Is there a gap in a qutrit chain with the moves 01 ↔ 02, 10 ↔ 20 and 12 ↔ 22?

Each site of an infinite chain has the states |0⟩, |1⟩, |2⟩, and H = Σhᵢ, where hᵢ acts on 2 consecutive sites as 2P₁ + P₂ + 2P₃ + P₄, with orthogonal projectors on
P₁: |01⟩ − 2|02⟩
P₂: 2|10⟩ − |20⟩
P₃: 2|12⟩ − 3|22⟩
P₄: the span of |11⟩, |21⟩
Bound Δ, the infimum of the positive spectrum over all finite defects and domain walls between zero-energy states.

All bounds are rounded outwards (lower ones down, upper ones up). The percentage width comes from the printed bounds, as does the percentage after “at least”, which is rounded down.

The moves conserve the count N(1) + N(2). Up to period 3, the repeating pattern on which no term acts is 0.

Upper bounds. H maps a finite defect in such patterns only to other shapes and positions of it, and any positive level among these is at least Δ. A search of hundreds of defects for low levels gave these examples:
- …000 101 000…, …000 201 000…, …000 102 000… and …000 202 000… form a closed class, which stays in place. On it 5H = [[12,−6,−6,0], [−6,15,0,−6], [−6,0,15,−6], [0,−6,−6,18]]. Here the lowest level is (15 − 3√17)/5 ≤ 0.5262.
- …000 1 000… and …000 2 000… form a closed class, which stays in place. On it 5H = [[6,−6], [−6,9]]. Here the lowest level is (15 − 3√17)/10 ≤ 0.2631.
- …000 11 000…, …000 21 000…, …000 12 000… and …000 22 000… form a closed class, which stays in place. On it 65H = [[143,−52,−26,0], [−52,221,0,−26], [−26,0,79,−112], [0,−26,−112,207]]. Here the lowest level is at most 0.120382, a root of 325x⁴ − 3250x³ + 10420x² − 10902x + 1167.

On 3 sites, h₁+h₂ splits the strings on which it acts into connected classes:
001 002: [[2,−4], [−4,8]]/5, eigenvalues 0, 2
010 020: [[6,−6], [−6,9]]/5, characteristic polynomial 25x² − 75x + 18, eigenvalues (15 − 3√17)/10, (15 + 3√17)/10
011 021 (and 1 more with this spectrum): [[7,−4], [−4,13]]/5, eigenvalues 1, 3
012 022: [[66,−112], [−112,194]]/65, characteristic polynomial 65x² − 260x + 4, eigenvalues 0.0154, 3.98
100 200: [[4,−2], [−2,1]]/5, eigenvalues 0, 1
101 102 201 202: [[6,−4,−2,0], [−4,12,0,−2], [−2,0,3,−4], [0,−2,−4,9]]/5, eigenvalues 0, 1, 2, 3
110 120 210 220: [[117,−26,0,0], [−26,53,0,−60], [0,0,117,−26], [0,−60,−26,103]]/65, characteristic polynomial (5x² − 10x + 1)(5x² − 20x + 19), eigenvalues (5 − 2√5)/5, (10 − √5)/5, (5 + 2√5)/5, (10 + √5)/5
111 (and 1 more with this spectrum): 2
112 122 212 222: [[21,−12,0,0], [−12,26,0,−12], [0,0,21,−12], [0,−12,−12,36]]/13, characteristic polynomial (13x² − 39x + 18)(13x² − 65x + 60), eigenvalues (39 − 3√65)/26, (65 − √1105)/26, (39 + 3√65)/26, (65 + √1105)/26

A short certificate, checked exactly, is M = {h₁,h₂} + ΣᵢΣ_P aᵢ(P) g(P) Pᵢ ≥ 0, where h = Σg(P) P:
projector | g | a₁, a₂ | g − Σa
P₁ | 2 | 1.93, 0.01 | 0.06
P₂ | 1 | 0.01, 0.93 | 0.06
P₃ | 2 | −0.11, 2.05 | 0.06
P₄ | 1 | 0.9, 0.04 | 0.06
The anticommutators have total weight 1 at distance 1, as in H², and farther terms commute and have products ≥ 0. So the translates of M add up to at most H² − 0.06H, and Δ ≥ 0.06. On each class of connected states on which a term acts, M is
001 002: [[1,−2], [−2,4]]/250, eigenvalues 0, 1/50
010 020: [[1398,−1758], [−1758,2277]]/500, eigenvalues 0.0508, 7.30
011 021: [[403,−786], [−786,1582]]/250, eigenvalues 1/25, 79/10
012 022: eigenvalues 0.0000701, 15.8
100 200: [[4,−2], [−2,1]]/500, eigenvalues 0, 1/100
101 102 201 202: [[326,−644,−162,320], [−644,1292,320,−642], [−162,320,83,−164], [320,−642,−164,329]]/500, eigenvalues 0, 1/100, 1/50, 403/100
110 120 210 220: [[21086,−6618,0,2400], [−6618,2369,2400,−1740], [0,2400,21086,−8618], [2400,−1740,−8618,3819]]/6500, eigenvalues 0.00216, 0.00342, 3.43, 4.01
111 (and 1 more with this spectrum): 147/50
112 122 212 222: eigenvalues 0.286, 0.540, 5.94, 11.0
121 221: [[782,−1134], [−1134,1727]]/650, eigenvalues 1/25, 191/50

Lower bounds. Let εₘ be the least nonzero level of m consecutive terms with open ends. Terms more than 1 apart commute, so their products are ≥ 0, and ‖h‖ ≤ 2. Squaring the block and adding its translates, as Knabe did, then gives Δ ≥ (mεₘ − 2)/(m − 1), which no length below makes positive. More flexibly, a semidefinite program makes Σᵢⱼhᵢhⱼ/(m − |i − j|) − γΣhᵢ/m + Y⊗1 − 1⊗Y ≥ 0 on the block, where Y acts on the excited states of m − 1 terms, within each class of strings that they connect. Over all translates Y cancels and only distant products are missing, so H² ≥ γH and Δ ≥ γ.
m | largest matrix | εₘ ≥ | in the class of | unknowns in Y | γ | seconds
2 | 4 | 0.0154 | 012 | 5 | 0.0722 | 0.03
3 | 8 | 0.0154 | 0012 | 42 | 0.120381 | 0.06
4 | 16 | 0.0154 | 00012 | – | not run | 0.03
5 | 32 | 0.0154 | 000012 | – | not run | 0.07
6 | 64 | 0.0154 | 0000012 | – | not run | 0.2
7 | 128 | 0.0154 | 00000012 | – | not run | 0.4

What mattered at m = 3. Each version of that inequality is limited by a worst block state (uncertified), whose products at distance 0, 1, … add up to about the best γ, in units of its energy. With Y = 0 it has ≈0, 50, 50% of its energy on successive terms (averaged over degenerate states), whereas Y forces equal shares.
version | % of its energy in the leading parts of h | products by distance | γ
Y = 0 | P₁: 50, P₃: 50 | 2.000, −2.977, ≈0 | none
no products beyond distance 1 | P₄: 44, P₂: 44, P₁: 6, P₃: 6 | 1.121, −1.020 | 0.101
full | P₄: 45, P₂: 43, P₃: 6, P₁: 6 | 1.122, −1.016, 0.015 | 0.120381

So 0.120381 ≤ Δ ≤ 0.120382, a width of under 0.001% of the upper bound. The level ε₇ ≤ 0.0155, with ≈0, ≈0, ≈0, ≈0, ≈0, 50, 50% of its energy on successive terms (averaged over its degenerate states), lies at least 87% below Δ: the ends put it inside the bulk gap.